Casimir bounds for Ni₇Cu as a triangular trapezohedron

Sites 1…6, 8 are Ni²⁺ (s = 1); site 7 is Cu²⁺ (s = 1/2). H = Σ J Sᵢ·Sⱼ over 12 bonds (model values, cm⁻¹):
J = 40 on 1–7, 3–7, 5–7
J = 8 on 1–2, 1–6, 2–3, 3–4, 4–5, 5–6
J = −4 on 2–8, 4–8, 6–8
Bound E₀, the lowest of its 4374 energies, by splitting H into solvable pieces.

Bounds are rounded outwards (lower ones down, upper ones up). Gaps, the slack and its shares come from the printed numbers.

If H is a sum of pieces, E₀ is at least the sum of their lowest eigenvalues. S(A) sums the spins on the sites A, so S(A)² = Σ s(s+1) + 2Σ Sᵢ·Sⱼ. Two such spins of sizes a and b, coupled to c (written a ⊗ b → c), have S(A)·S(B) = [c(c+1) − a(a+1) − b(b+1)]/2. Images are under the 6 symmetries generated by (2 6)(3 5) and (1 3)(4 6).

Minimizing each bond, E₀ ≥ −6×8×1×(1 + 1) − 3×40×(1/2)×(1 + 1) − 3×4×1×1 = −228. That would need S₁·S(2,6,7) = −2×2 − 1 = −5, below its minimum −3.5.

A star is a site with some of its neighbours. A linear program shares the couplings among stars:
  8 S₁·S(2,6,7) ≥ −8×1×(5/2 + 1) = −28; likewise S₃·S(2,4,7) and S₅·S(4,6,7)
  32 S₇·S(1,3,5) ≥ −32×(1/2)×(3 + 1) = −64
  −4 S₂·S₈ ≥ −4×1×1 = −4; likewise S₄·S₈ and S₆·S₈
Pairs in several pieces get their full J: 32 + 8 = 40 on 1–7 (and pairs equivalent by symmetry). So E₀ ≥ −3×28 − 64 − 3×4 = −160. Bicliques such as S(1,3)·S(2,7) gain nothing.

Any state's mean energy bounds E₀ from above. A collinear state with 2, 4, 6, 7, 8 down satisfies every bond and gives −3×20 − 6×8 − 3×4 = −120. In a coupled state Sᵢ acts as gᵢS(A) (projection theorem), with g = 1 at first. Joining A to B adds the energy K times the product S(A)·S(B), where K = Σ J gᵢgⱼ over the bonds between them:
  Align S(1,3,5) to 3: g = 1/3.
  Align S(2,4,6,8) to 4: g = 1/4, inner bonds −3×4×1 = −12.
  S(1,3,5) with S₇, 3 ⊗ 1/2 → 5/2: product (8.75 − 12 − 0.75)/2 = −2, K = 3×40×(1/3) = 40, energy −80; g scales by (12 − 2)/8.75 = 8/7 and −1/7.
  S(1,3,5,7) with S(2,4,6,8), 5/2 ⊗ 4 → 3/2: product (3.75 − 8.75 − 20)/2 = −12.5, K = 6×8×(1/4)×(8/21) = 32/7, energy −400/7.
So E₀ ≤ −12 − 80 − 400/7 = −1044/7, with S = 3/2.

method | certified E₀ | relative gap to −153.29
12 bonds | ≥ −228.00 | 49%
+ 32 stars | ≥ −160.00 | 4.4%
+ 6 bicliques | ≥ −160.00 | 4.4%
+ mixtures of S(A)², S(B)², S(A)·S(B) (<0.1 s) | ≥ −160.00 | 4.4%
SDP, ⟨O†O⟩ ≥ 0 for O linear in the spins (9 moments, <0.1 s) | ≥ −266.97 | 74%
SDP, O quadratic (91 moments, <0.1 s) | ≥ −153.89 | 0.39%
collinear | ≤ −120.00 | 22%
coupled | ≤ −149.14 | 2.7%
diagonalization (blocks ≤ 196, <0.1 s) | −153.30 to −153.29 | 0

Uncertified ⟨Sᵢ·Sⱼ⟩, averaged over images, in the ground state (coupled state in brackets): −1.321 (−1.190) on 1–2, −0.658 (−0.667) on 1–7, 0.909 (1.000) on 2–8. The last split's slack, −153.29 + 160 = 6.71, divides among its pieces by how far their means in that state (from unrounded correlations) exceed their minima:
piece | mean | minimum | share with images
8 S₁·S(2,6,7) | −26.4 | −28 | 72%
−4 S₂·S₈ | −3.64 | −4 | 16%
32 S₇·S(1,3,5) | −63.19 | −64 | 12%

Diagonalization finds S = 3/2 for the ground state. It puts other total spins, led by 5/2, above −143.02, so at least 10.27 cm⁻¹ higher.